LiHe⁴⁺ at a bond length of 0.4 in a spheroidal cavity: a lower bound from the local energy, built term by term

An electron moves around two fixed nuclei on the z axis: A, of charge 3, at z = −0.2, and B, of charge 2, at z = 0.2. Its distances are a from A and b from B. A hard wall confines it to a + b ≤ 0.8. E is the ground-state energy. In atomic units, without the constant Coulomb energy between A and B,
  H = −∇²/2 + V, with V = −3/a − 2/b.
A large variational calculation gives E ≈ 13.0367 (computed). The task is to prove a lower bound without a basis set.

Use the prolate spheroidal coordinates λ = 5(a + b)/2 and μ = 5(a − b)/2, and let p = λ² − μ², so that 1 ≤ λ ≤ 2, −1 ≤ μ ≤ 1 and V = 5μ/p − 25λ/p. The lowest state is unique and has no nodes, so it is a function of λ and μ. With Δ = ∇²,
  |∇λ|² = 25(λ² − 1)/p, |∇μ|² = 25(1 − μ²)/p, ∇λ·∇μ = 0, Δλ = 50λ/p, Δμ = −50μ/p.

The local energy of φ = exp(−S) is
  W = Hφ/φ = V + ΔS/2 − |∇S|²/2.
For any state ψ of this form, integration by parts gives ⟨ψ|H − W|ψ⟩ = ∫|∇ψ − ψ∇φ/φ|²/2 ≥ 0, so E ≥ inf W (Barta's inequality). Here S must be finite inside the region. It may have cusps, but no kink across a surface, which would add a delta function to W. W is concave in the coefficients of S, so optimizing them is a convex problem with one constraint for each configuration, and only a few constraints are active. Adding a multiple of f to S changes W at the rate Δf/2 − ∇S·∇f. It can raise the best bound by at most its coefficient times the sum of these rates, weighted by the active constraints' Lagrange multipliers. Limits are for ε → 0⁺. Where W diverges, the constraint is that its leading coefficient is not negative, and the rates are those of that coefficient. The rates use the printed coefficients. Multipliers and optimized values are only computed. The multipliers add up to 1, apart from those where W diverges, and negligible ones are left out. “Proved” means that W ≥ the bound, with its denominators cleared, was verified rigorously for all configurations by Bernstein subdivision. Proved bounds are rounded down, and the gaps and their percentages come from the bounds and E as printed.

Start with S = αλ + βμ + γ ln(2 − λ), for which
  W = −25β²(1 − μ²)/(2p) + 25(α − 1)λ/p + 5(1 − 5β)μ/p − 25γλ/(p(2 − λ)) − 25γ(λ² − 1)/(2p(2 − λ)²) − 25(α − γ/(2 − λ))²(λ² − 1)/(2p).
With γ = −1, β = 0.1 and α = 0.5, E ≥ 8.9 is proved, which leaves a gap of 4.1 to the computed E.
At the optimum, the active constraints are:
  (1) λ = 1.3, μ = −0.1 (0.24 from A): multiplier 1
  (2) λ = 2 − ε, μ = 1 (at the wall, on the axis, 0.20 from B): ε²W → −25γ²/2 − 25γ/2, multiplier 0.84

Each new term comes from a scan of simple ones, with constants sized from the variational wave function. Every candidate in turn is added, with all the coefficients roughly optimized, and one is picked by how much of the gap it closes, with a penalty for a long Δf. The other candidates shown are sampled afterwards, favouring those that gain, but leaving out any that beat it or nearly tie. Pairs of the candidates shown are tried too, though some may be skipped. A pair is kept only if it looks clearly better than those tried that include the term picked and have no tiny coefficient. The search also tries dropping a term that it added earlier, or changing any constant in it. These tries are reported only when they are adopted.

Round 1. About 45 candidates are tried for a term δf, including these:
  f = μ², Δf = 50(1 − 3μ²)/p.
  f = ln(4 − μ), Δf = (50μ/(4 − μ) − 25(1 − μ²)/(4 − μ)²)/p.
  f = ln(λ), Δf = 25(1/λ² + 1)/p.
  f = ln(3 + λ + μ), Δf = (50(λ − μ)/(3 + λ + μ) + 25(μ² − λ²)/(3 + λ + μ)²)/p.
With all the coefficients optimized again:
  f | rates at (1), (2) | weighted sum | best δ | bound
  μ² | 15, 0 | 15 | 0.14 | 11.2
  ln(4 − μ) | −0.44, 0 | −0.44 | −4.3 | 10.9
  ln(λ) | −3.4, 0 | −3.4 | −0.30 | 9.9
  ln(3 + λ + μ) | −0.81, 0 | −0.81 | −2.0 | 10.5
Keep μ², so that S = αλ + βμ + γ ln(2 − λ) + δμ².
With δ = 0.14, γ = −1, β = 0.16 and α = 0.4, E ≥ 11.07 is proved, which leaves a gap of 2.0.
At the optimum, the active constraints are:
  (1) λ = 1.305, μ = 0.27 (0.21 from B): multiplier 0.75
  (2) λ = 1.305, μ = −0.85 (0.091 from A): multiplier 0.25
  (3) λ = 2 − ε, μ = 0 (at the wall, in the midplane): ε²W → −75γ²/8 − 75γ/8, multiplier 1.4

Round 2. About 45 candidates are tried for a term ηf, including these:
  f = λ², Δf = 50(3λ² − 1)/p.
  f = 1/(2 − μ), Δf = (50(1 − μ²)/(2 − μ)³ − 50μ/(2 − μ)²)/p.
  f = λμ, Δf = 0.
  f = μ⁴, Δf = 100(3μ² − 5μ⁴)/p.
  f = μ⁴/λ², Δf = 150(2μ²/λ² − μ⁴/λ⁴ − 3μ⁴/λ²)/p.
  f = ln(λ² + μ²), Δf = 50(2 + λ² + μ²)/(λ² + μ²)².
  f = μ³, Δf = 150(μ − 2μ³)/p.
With all the coefficients optimized again:
  f | rates at (1), (2), (3) | weighted sum | best η | bound
  λ² | 11, 19, 0 | 13 | 0.14 | 12.83
  1/(2 − μ) | 0.24, 3.0, 0 | 0.93 | 0.10 | 11.24
  λμ | −9.72, 28.7, 0 | −0.12 | no gain (meaning under about 1% of what is left to gain)
  μ⁴ | 5.6, −24, 0 | −1.8 | no gain
  μ⁴/λ² | 3.4, −4.5, 0 | 1.4 | no gain
  ln(λ² + μ²) | −0.23, −17, 0 | −4.4 | −0.083 | 11.34
  μ³ | 9.9, 30, 0 | 15 | 0.0060 | 11.20
Keep λ², so that S = αλ + βμ + γ ln(2 − λ) + δμ² + ηλ².
With η = 0.136, δ = 0.162, γ = −1, β = 0.161 and α = 0.095, E ≥ 12.81 is proved, which leaves a gap of 0.23.
At the optimum, the active constraints are:
  (1) λ = 1.464, μ = 0.3 (0.23 from B): multiplier 0.758
  (2) λ = 1, μ = 0.3 (between A and B, 0.14 from B): multiplier 0.12
  (3) λ = 1, μ = −0.79 (between A and B, 0.042 from A): multiplier 0.12
  (4) λ = 1.46, μ = −0.8 (0.13 from A): multiplier 0.002
  (5) λ = 2 − ε, μ = 1 (at the wall, on the axis, 0.20 from B): ε²W → −25γ²/2 − 25γ/2, multiplier 0.68
Constraint (2) lies on λ = 1, where
  W = 25δ + 25(α − γ + 2η − 1)/(1 − μ²) + 5(1 − 5β)μ/(1 − μ²) − 50δμ²/(1 − μ²) − 25(β + 2δμ)²/2.

Round 3. About 35 candidates are tried for a term ζf, including these:
  f = μ⁵, Δf = 250(2μ³ − 3μ⁵)/p.
  f = ln(2 − μ), Δf = (50μ/(2 − μ) − 25(1 − μ²)/(2 − μ)²)/p.
  f = ln(0.1 + μ²), Δf = (50(1 − 3μ²)/(0.1 + μ²) + 100(μ⁴ − μ²)/(0.1 + μ²)²)/p.
  f = 1/(2 − μ).
  f = μ⁴/λ².
  f = ln(0.5 + λ + μ), Δf = (50(λ − μ)/(0.5 + λ + μ) + 25(μ² − λ²)/(0.5 + λ + μ)²)/p.
With all the coefficients optimized again:
  f | rates at (1), (2), (3), (4), (5) | weighted sum | best ζ | bound
  μ⁵ | 2.7, 6.2, −16, −2.2, 0 | 0.87 | no gain
  ln(2 − μ) | 1.9, 4.3, −21, −5.4, 0 | −0.57 | −0.23 | 12.927
  ln(0.1 + μ²) | −17, −39, −140, −36, 0 | −34 | −0.00038 | 12.838
  1/(2 − μ) | 0.0014, 0.0032, 8.2, 2.1, 0 | 0.99 | 0.12 | 12.933
  μ⁴/λ² | 2.6, 11, −66, 7.8, 0 | −4.6 | no gain
  ln(0.5 + λ + μ) | −12, 3.2, 150, −14, 0 | 9.3 | no gain
Keep 1/(2 − μ), so that S = αλ + βμ + γ ln(2 − λ) + δμ² + ηλ² + ζ/(2 − μ).
With ζ = 0.12, η = 0.137, δ = 0.1528, γ = −1, β = 0.1392 and α = 0.091, E ≥ 12.93 is proved, which leaves a gap of 0.11.
At the optimum, the active constraints are:
  (1) λ = 1.464, μ = 0.37 (0.22 from B): multiplier 0.652
  (2) λ = 1, μ = −0.62 (between A and B, 0.076 from A): multiplier 0.26
  (3) λ = 1.46, μ = 1 (on the axis, 0.092 from B): multiplier 0.05
  (4) λ = 1, μ = 0.36 (between A and B, 0.13 from B): multiplier 0.03
  (5) λ = 1.47, μ = −0.6 (0.17 from A): multiplier 0.008
  (6) λ = 2 − ε, μ = 0 (at the wall, in the midplane): ε²W → −75γ²/8 − 75γ/8, multiplier 0.91
Constraint (3) lies on μ = 1, where
  W = 25η − 25γλ/((2 − λ)(λ² − 1)) − 25γ/(2(2 − λ)²) − 5(5β + 10δ + 5ζ − 1)/(λ² − 1) + 25(α − 1)λ/(λ² − 1) + 50ηλ²/(λ² − 1) − 25(α + 2ηλ − γ/(2 − λ))²/2.

Round 4. About 30 candidates are tried for a term κf, including these:
  f = ln(0.2 + μ²), Δf = (50(1 − 3μ²)/(0.2 + μ²) + 100(μ⁴ − μ²)/(0.2 + μ²)²)/p.
  f = 1/(2 + μ), Δf = (50μ/(2 + μ)² + 50(1 − μ²)/(2 + μ)³)/p.
  f = 1/(1.3 − μ), Δf = (50(1 − μ²)/(1.3 − μ)³ − 50μ/(1.3 − μ)²)/p.
  f = μ⁵.
With all the coefficients optimized again:
  f | rates at (1), (2), (3), (4), (5), (6) | weighted sum | best κ | bound
  ln(0.2 + μ²) | −11, −69, −37, −22, −23, 0 | −28 | −0.00054 | 12.943
  1/(2 + μ) | 2.2, −4.1, 2.5, 5.1, −1.1, 0 | 0.64 | 0.023 | 12.943
  1/(1.3 − μ) | 4.3, 11, −250, 10, 3.7, 0 | −6.5 | −0.0020 | 12.940
  μ⁵ | 4.7, −40, −110, 10, −14, 0 | −13 | −0.0021 | 12.955
Keep μ⁵, so that S = αλ + βμ + γ ln(2 − λ) + δμ² + ηλ² + ζ/(2 − μ) + κμ⁵.
With κ = −0.002, ζ = 0.136, η = 0.137, δ = 0.152, γ = −1, β = 0.1344 and α = 0.0905, E ≥ 12.953 is proved, which leaves a gap of 0.084.

So far, S = 0.0905λ + 0.1344μ − ln(2 − λ) + 0.152μ² + 0.137λ² + 0.136/(2 − μ) − 0.002μ⁵
gives E ≥ 12.953. The gap is 2.0% of the first one. Optimized, all the terms give 12.955, and leaving out one that was added earlier would give:
  without μ²: 11.73
  without λ²: 11.25
  without 1/(2 − μ): 12.83

The search went further. Those steps are left out, as each gained little or was not proved, but they did lead to a better bound. The best one proved is E ≥ 12.958, which leaves a gap of 0.079, and comes from
  S = 0.0884λ + 0.135μ − ln(2 − λ) + 0.1525μ² + 0.138λ² + 0.134/(2 − μ) − 0.0019μ⁵ − 0.0002 ln(0.2 + μ²).